The transverse-field Ising model on a tetrahedron with a site inserted in each edge, at Γ = 4

With Pauli matrices on 10 sites, H = C − Γ Σ Xᵢ and C = Σ J ZᵢZⱼ over 12 bonds:
J = 1 on 1–5, 1–6, 1–7, 2–5, 2–8, 2–9, 3–6, 3–8, 3–10, 4–7, 4–9, 4–10
Bound the lowest energy E₀.

Bounds are rounded outwards (lower ones down, upper ones up), and the values g(b) are rounded down before they are summed. Errors come from the printed bounds.

C is least, −12, in 2 configurations, such as {1,2,3,4} down. So −12 − 10×4 = −52 ≤ E₀ ≤ −40, the energy with every X = 1. Give each site half of its bonds' energy, of size at most ½Σ|J|. Xᵢ anticommutes with that, so E₀ ≥ −6×√(4² + 1²) − 4×√(4² + 1.5²) ≥ −41.827.

No off-diagonal element is positive, so E₀ ≥ min Hψ/ψ over configurations, for any ψ > 0 (Barta). Take ψ = r^(C/2) with r = 0.8843. If flipping site i raises C by 2bᵢ, then Hψ/ψ = Σ g(bᵢ) with g(b) = −b/2 − 4×0.8843ᵇ, which is at least −4.267 at b = 3, −4.128 at 2, −4.038 at 1, −4 at 0, −4.024 at −1, −4.116 at −2, −4.285 at −3. The worst configuration at each value of C:
C | configurations | down spins of the worst | Hψ/ψ
−12 | 2 | {1,2,3,4} | 4g(3) + 6g(2) ≥ −41.836
−8 | 12 | {1…5} | 2g(3) + 5g(2) + 2g(1) + g(−2) ≥ −41.366
−6 | 64 | {1,2,3} | 3g(3) + 3g(2) + 3g(0) + g(−3) ≥ −41.47
−4 | 126 | {1…6} | g(3) + 4g(2) + 2g(1) + g(−1) + 2g(−2) ≥ −41.111
−2 | 192 | {1,2,3,5} | g(3) + 2g(2) + 2g(1) + 3g(0) + g(−2) + g(−3) ≥ −41
0 | 232 | {1,2} | 2g(3) + g(2) + 4g(0) + g(−2) + 2g(−3) ≥ −41.348
2 | 192 | {3,5} | g(3) + g(2) + 3g(0) + 2g(−1) + 2g(−2) + g(−3) ≥ −40.96
4 | 126 | {5,6} | 2g(2) + g(1) + 2g(−1) + 4g(−2) + g(−3) ≥ −41.091
6 | 64 | {1} | g(3) + 3g(0) + 3g(−2) + 3g(−3) ≥ −41.47
8 | 12 | {5} | g(2) + 2g(−1) + 5g(−2) + 2g(−3) ≥ −41.326
12 | 2 | {} | 6g(−2) + 4g(−3) ≥ −41.836
So Barta's bound is E₀ ≥ −41.836.

The eigenvector certifies −40.75706 ≤ E₀ ≤ −40.75705. It has mean X ≈ 0.98, and weight ≈ 0.0094 on the 2 minima of C. Optimized Barta and Rayleigh bounds, with sizes counted after symmetry, and errors from that upper end relative to the 0.75705 that it gains below −40:
  log ψ ∝ C (1 parameter): −41.831 (142%) and −40.7518 (0.69%)
  + ZᵢZⱼ at distance 2 (3 parameters): −40.863 (14%) and −40.75684 (0.028%)
  + all ZᵢZⱼ (5 parameters): −40.791 (4.5%) and −40.75704 (<0.01%)
  + any function of each bᵢ (6 parameters): −40.7667 (1.3%) and −40.75705 (<0.01%)
Minimizing ⟨H⟩ subject only to ⟨O†O⟩ ≥ 0 needs no enumeration. It gives −40.7666 (1.3%; 17 moments) with O spanned by 1 and single Paulis, −40.7666 (1.3%; 25 moments) with bond ZZ too and −40.75714 (0.012%; 99 moments, 0.1 s) with all bond strings.

The two simple lower bounds at other fields, each retuned:
Γ | anticommutation ≥ | r | Barta ≥ | E₀ ≤
0.25 | −12.27 | 0.41 | −12.33 | −12.13
1 | −15.70 | 0.66 | −15.77 | −14.21
3 | −32.40 | 0.8504 | −32.41 | −31.01
10 | −100.75 | 0.9514 | −100.76 | −100.30